Contact forces on a line: energy bounds for AAABC with masses 1 : 4 : 6

Particles on a continuous line, at zero total momentum, have H = Σpᵢ²/2mᵢ − Σgᵢⱼ δ(xᵢ − xⱼ), with ħ = 1, masses m_A = 1, m_B = 4 and m_C = 6, and couplings g_AA = 1, g_AB = 1, g_AC = 1 and g_BC = 1. Like particles are bosons. Bound the bottom E of the spectrum of AAABC, and test its stability.

Bounds given as decimals are rounded outwards (lower ones down, upper ones up), and decimal values of ε down. Percentages come from the printed numbers.

Pairs. If the kinetic energy is shared out as Σaᵢⱼpᵢⱼ², with pᵢⱼ conjugate to xᵢ − xⱼ, each attractive pair contributes at least −g²/4a. With μ the reduced mass, the naive a = 1/(8μ) drops the pairs' overall motion, and Hall and Post's a = (mᵢ + mⱼ)/(2μΣm) does not. Their optimized version also mixes spectators' momenta into each pᵢⱼ (particles are numbered alphabetically). Percentages are gaps to the best upper bound, relative to its size.
The attractive pairs AA, AB, AC and BC get a = (1/4, 5/32, 7/48, 5/96) and E ≥ 3 × (−1) + 3 × (−8/5) + 3 × (−12/7) − 24/5 = −621/35 (107%), or a = (2/13, 25/104, 49/156, 25/156) and E ≥ 3 × (−13/8) + 3 × (−26/25) + 3 × (−39/49) − 39/25 ≥ −11.943 (39%). With p₁₂ = (p₁ − p₂)/2, p₁₄ = (p₁ − p₄)/2 − (1/4)(p₂ + p₃) − (13/46)p₅, p₁₅ = (p₁ − p₅)/2 − (25/88)(p₂ + p₃) − (7/22)p₄ and p₄₅ = (p₄ − p₅)/2 − (1/18)(p₁ + p₂ + p₃), the shares can be a = (0.28930, 0.24442, 0.23671, 0.15020), rounded down, and E ≥ −10.494 (22%).

Orderings. Cut space into the orderings of the particles, and split each contact's g into shares y and y′ for the two orderings that meet there. In one ordering, give the particles numbers u that step up by y from left to right. Completing the squares |∂ᵢΨ + 2mᵢuᵢΨ|², with Σmu shifted to 0, absorbs those shares and leaves the energy ε = −2[Σmu² − (Σmu)²/Σm], so E ≥ min ε. One choice is y = g/2. Another is Barta's, 2mᵢuᵢ = −∂ᵢ ln ψ for ψ = exp(−Σκᵢⱼ|xᵢ − xⱼ|) with κ = μg, and then ε is ψ's local energy. Mirror images are counted together.
Here κ = 1/2 (AA), 4/5 (AB), 6/7 (AC) and 12/5 (BC).
ordering | ε for y = g/2 | 2mu from ψ | its ε
AAABC | −10 | −93/35, −58/35, −23/35, 0, 174/35 | −7.179
AAACB | −115/13 | −93/35, −58/35, −23/35, 6/35, 24/5 | −8.002
AABAC | −145/13 | −93/35, −58/35, −8/5, 33/35, 174/35 | −7.728
AABCA | −85/13 | −93/35, −58/35, −8/5, 114/35, 93/35 | −9.638
AACAB | −125/13 | −93/35, −58/35, −54/35, 37/35, 24/5 | −8.541
AACBA | −80/13 | −93/35, −58/35, −54/35, 16/5, 93/35 | −9.912
ABAAC | −190/13 | −93/35, −16/5, −2/35, 33/35, 174/35 | −7.316
ABACA | −115/13 | −93/35, −16/5, −2/35, 114/35, 93/35 | −9.227
ACAAB | −175/13 | −93/35, −114/35, 2/35, 37/35, 24/5 | −7.855
BAAAC | −265/13 | −24/5, −37/35, −2/35, 33/35, 174/35 | −5.945
Halving is limited by BAAAC, where u = (0, 1/2, 1, 3/2, 2) and E ≥ −2[55/2 − 15²/13] = −265/13 (137%). Barta's choice is limited by AACBA, and gives E ≥ −9.912 (15%).

Best shares. Maximizing min ε, with y + y′ ≥ g at each contact, is a convex problem, whose solution is rounded here. The last column compares its multipliers with the orderings' probabilities in the best one-term trial state, each rounded so that they add up to 1.
ordering | y | ε | probability
AAABC | 0.5, 0.5, 0.428, 0.453 | −8.629 | 0.087 / 0.099
AAACB | 0.5, 0.5, 0.439, 0.547 | −8.624 | 0.100 / 0.106
AABAC | 0.5, 0.636, 0.572, 0.136 | −8.631 | 0.076 / 0.082
AABCA | 0.5, 0.605, 0.484, 0.864 | −8.626 | 0.187 / 0.171
AACAB | 0.5, 0.675, 0.561, 0.216 | −8.623 | 0.090 / 0.091
AACBA | 0.5, 0.65, 0.516, 0.784 | −8.624 | 0.195 / 0.174
ABAAC | 0.836, 0.364, 0.5, 0.116 | −8.629 | 0.052 / 0.059
ABACA | 0.809, 0.395, 0.35, 0.884 | −8.617 | 0.131 / 0.123
ACAAB | 0.907, 0.325, 0.5, 0.191 | −8.622 | 0.059 / 0.064
BAAAC | 0.164, 0.5, 0.5, 0.093 | −8.622 | 0.023 / 0.031
So E ≥ −8.631, and with six decimals in y, E ≥ −8.624 (0.43%, 0.1 s).

Upper bounds. The state exp(−Σ c × gap between neighbours) is continuous if each rate c depends only on the two groups that the gap separates, and an ordering then has weight Π1/c, as does its mirror image.
Barta's ψ has c = 93/35 (A|AABC), 24/5 (B|AAAC), 174/35 (C|AAAB), 151/35 (AA|ABC), 41/7 (AB|AAC), 207/35 (AC|AAB) and 174/35 (BC|AAA), and the weighted mean of its unrounded ε gives E ≤ −8.541. Rates (2.6, 5, 5.4, 4.3, 6, 6.1, 5.1) give −8.573, and a sum of six such terms gives −8.587 (3.7 s).

Result. The same method bounds the fragments, whose energies are the break-up thresholds. For the whole cluster, −8.624 ≤ E ≤ −8.587. The thresholds obey E(AABC) ≥ −5.003, E(AAAC) ≥ −3.413, E(AAAB) ≥ −3.260 and E(ABC) + E(AA) ≥ −2.861, and the rest are no lower than the last, so AAABC is stable by at least 3.5.